A lower bound worked in full for HNN, (3e, 3o)

The model geometry is Cs, with these bond lengths in Å: N1–N2 1.17; N2–H 1.06. Angle: H–N2–N1 118°. H is the Coulomb Hamiltonian of 3 electrons in the 3 natural orbitals of a ²A′ CASSCF/cc-pVDZ solution, with 6 inner orbitals (6 a′) kept full.

Orbitals (Cs labels; main atomic weights):
1 (a″): π(N1–N2); N2 2p 54%, N1 2p 46%
2 (a′): in-plane π*(N1–N2); N1 2p 78%, N2 2p 10%
3 (a″): π*(N1–N2); N1 2p 53%, N2 2p 47%

With E_pq = Σ_σ a†_pσ a_qσ, and leaving out the constant energy of the nuclei and inner orbitals, H = Σ h_pq E_pq + ½ Σ (pq|rs)(E_pq E_rs − δ_qr E_ps). The integrals below, rounded to whole millihartrees (mEh), define this finite model, whose lower bounds say nothing about the continuum. Those not related to them by permutation symmetry are zero.
h₁₁ = −1579, h₂₂ = −1342, h₃₃ = −1225, h₁₃ = 63
(11|11) = 556, (22|22) = 575, (33|33) = 606, (11|22) = 480, (11|33) = 566, (22|33) = 514
(12|12) = 16, (13|13) = 177, (23|23) = 22
(11|13) = 11, (12|23) = −11, (13|22) = −84, (13|33) = −5

Enclose its lowest doublet energy E by a trial state and a certificate short enough to check.

Energy bounds are rounded outwards (lower ones down, upper ones up), and floors on eigenvalues and the certificate's constant are rounded down. Gaps come from the printed energies.

The determinant Φ with occupations |210⟩ has E₀ = 2h₁₁ + h₂₂ + (11|11) + 2(11|22) − (12|12) = −3000. These orthogonal functions have its spin:
E₃₁²Φ/2, with coupling to Φ (13|13) = 177, lies −2h₁₁ + 2h₃₃ − (11|11) + (33|33) − 2(11|22) + 2(22|33) + (12|12) − (23|23) = 820 above it
On Φ and these, H − E₀ has the lower triangle [0; 177, 820]. The coefficients 1, −0.21 give E ≤ −3000 − 38.178/1.0441 ≤ −3036.56. Full CI, which is numerically exact, gives E ≤ −3037.438, so the correlation energy E₀ − E is 37.438 mEh.

On 3 electrons, H is a sum over pairs of K = (h + h′)/2 + v, where h and h′ act on the pair's two electrons and v is their repulsion. A doublet has on average 1.5 singlet and 1.5 triplet pairs. Each costs at least K's lowest eigenvalue for its spin (the D condition). The normalized pair 11 has 2×(−1579)/2 + 556 = −1023.0, and 12 has (−1579 − 1342)/2 + 480 ± 16. Here are K's blocks, as rounded lower triangles, each with a floor on its eigenvalues that was proved by exact elimination.
Singlet 11, 13, 22, 33: [−1023.0; 60.1, −659.0; 16.0, −15.6, −767.0; 177.0, 37.5, 22.0, −619.0] ≥ −1094.2
Singlet 12, 23: [−964.5; −63.5, −747.5] ≥ −981.8
Triplet 12, 23: [−996.5; 41.5, −791.5] ≥ −1004.6
Triplet 13: −1013.0
So E ≥ −1.5×1094.2 − 1.5×1013.0 = −3160.8, a gap of 330% of the correlation energy.

Holes give the Q condition. The full shell has the Fock elements F₁₁ = −1579 + 556 + 2×480 − 16 + 2×566 − 177 = 876, F₂₂ = −1342 + 575 + 2×480 − 16 + 2×514 − 22 = 1183, F₃₃ = −1225 + 606 + 2×566 − 177 + 2×514 − 22 = 1342 and F₁₃ = −88, and the energy tr(h + F) = −745. Its 3 holes have −F for h and the same repulsion, and form 1.5 singlet and 1.5 triplet pairs.
Singlet 11, 13, 22, 33: [−320.0; 77.8, −366.0; 16.0, −15.6, −608.0; 177.0, 55.2, 22.0, −736.0] ≥ −804.0
Singlet 12, 23: [−533.5; −51.0, −726.5] ≥ −739.2
Triplet 12, 23: [−565.5; 29.0, −770.5] ≥ −774.6
Triplet 13: −720.0
So E ≥ −745 − 1.5×804.0 − 1.5×774.6 = −3112.9, a gap of 202%.

Subtracting squares first does better. Let γ_pq = ⟨E_pq⟩ and Γ_pq,rs = Σ_στ ⟨a†_pσ a†_qτ a_sτ a_rσ⟩ = Γ_qp,sr = Γ_rs,pq in a real state, so that ⟨H⟩ = Σ h_pq γ_pq + ½ Σ (pr|qs) Γ_pq,rs. ‖B‖² is ⟨B†B⟩ summed over any spin components, P†_pq = a†_p↑a†_q↓ + a†_q↑a†_p↓ (one term if p = q), and σ_pq = a†_p σ a_q with Pauli's matrices.
s₁ = ‖P†₁₃ + 0.35P†₁₁ + 0.07P†₃₃‖² = 2.1274 − 1.1225γ₁₁ − 1.0049γ₃₃ − 0.84γ₁₃ + 0.06125Γ₁₁,₁₁ + Γ₁₃,₁₃ + Γ₁₃,₃₁ + 0.00245Γ₃₃,₃₃ + 0.7Γ₁₁,₁₃ + 0.0245Γ₁₁,₃₃ + 0.14Γ₁₃,₃₃
s₂ = ‖σ₁₃ − 0.22σ₃₃ − 0.21σ₃₁ + 0.05σ₂₂‖² = 0.1323γ₁₁ + 0.0075γ₂₂ + 3.1452γ₃₃ + 0.2772γ₁₃ − 2.0882Γ₁₃,₁₃ − 1.0441Γ₁₃,₃₁ − 0.0075Γ₂₂,₂₂ + 0.022Γ₂₃,₂₃ + 0.044Γ₂₃,₃₂ − 0.1452Γ₃₃,₃₃ + 1.26Γ₁₁,₃₃ − 0.158Γ₁₂,₂₃ − 0.079Γ₁₂,₃₂ + 1.0428Γ₁₃,₃₃
s₃ = ‖P†₂₂ + 0.12P†₁₁‖² = 1.0144 − 0.0144γ₁₁ − γ₂₂ + 0.0072Γ₁₁,₁₁ + 0.5Γ₂₂,₂₂ + 0.12Γ₁₁,₂₂

In ⟨H⟩ − 264s₁ − 125.2s₂ − 94.1s₃, these coefficients change:
constant: −2.1274×264 − 1.0144×94.1 ≥ −657.09
γ₁₁: −1579 + 1.1225×264 − 0.1323×125.2 + 0.0144×94.1 ≈ −1297.87
γ₂₂: −1342 − 0.0075×125.2 + 94.1 ≈ −1248.84
γ₃₃: −1225 + 1.0049×264 − 3.1452×125.2 ≈ −1353.49
γ₁₃: 126 + 0.84×264 − 0.2772×125.2 ≈ 313.05
Γ₁₁,₁₁: 278 − 0.06125×264 − 0.0072×94.1 ≈ 261.15
Γ₁₃,₁₃: 566 − 264 + 2.0882×125.2 ≈ 563.44
Γ₁₃,₃₁: 177 − 264 + 1.0441×125.2 ≈ 43.72
Γ₂₂,₂₂: 287.5 + 0.0075×125.2 − 0.5×94.1 ≈ 241.39
Γ₂₃,₂₃: 514 − 0.022×125.2 ≈ 511.25
Γ₂₃,₃₂: 22 − 0.044×125.2 ≈ 16.49
Γ₃₃,₃₃: 303 − 0.00245×264 + 0.1452×125.2 ≈ 320.53
Γ₁₁,₁₃: 22 − 0.7×264 = −162.8
Γ₁₁,₂₂: 16 − 0.12×94.1 ≈ 4.71
Γ₁₁,₃₃: 177 − 0.0245×264 − 1.26×125.2 = 12.78
Γ₁₂,₂₃: −22 + 0.158×125.2 ≈ −2.22
Γ₁₂,₃₂: −168 + 0.079×125.2 ≈ −158.11
Γ₁₃,₃₃: −10 − 0.14×264 − 1.0428×125.2 ≈ −177.52
Sharing each, unrounded, among its equal moments gives new integrals, and a new K.
Singlet 11, 13, 22, 33: [−775.56; −4.44, −718.51; 4.71, −15.56, −766.06; 12.78, −14.84, 22.00, −712.42] ≥ −778.11
Singlet 12, 23: [−777.35; −1.90, −773.43] ≥ −778.13
Triplet 12, 23: [−809.35; −0.32, −806.41] ≥ −809.39
Triplet 13: at least −805.96
So E ≥ −657.09 − 1.5×778.13 − 1.5×809.39 = −3038.37, a gap of 2.5%, and with the short trial state −3038.37 ≤ E ≤ −3036.56.

What each square buys, with the weights optimized afresh each time:
square | E ≥ with those up to it | E ≥ with all but it
s₁ | −3084.2 | −3160.8
s₂ | −3052.3 | −3084.2
s₃ | −3038.4 | −3052.3

A semidefinite program over all squares of aa, a†a† and a†a (DQG) certifies −3037.684 (a gap of 0.66%, in 0.03 s). Adding T1 and T2′, the sums of two squares of cubic operators whose three-electron terms cancel, gives −3037.439 (exact but for rounding).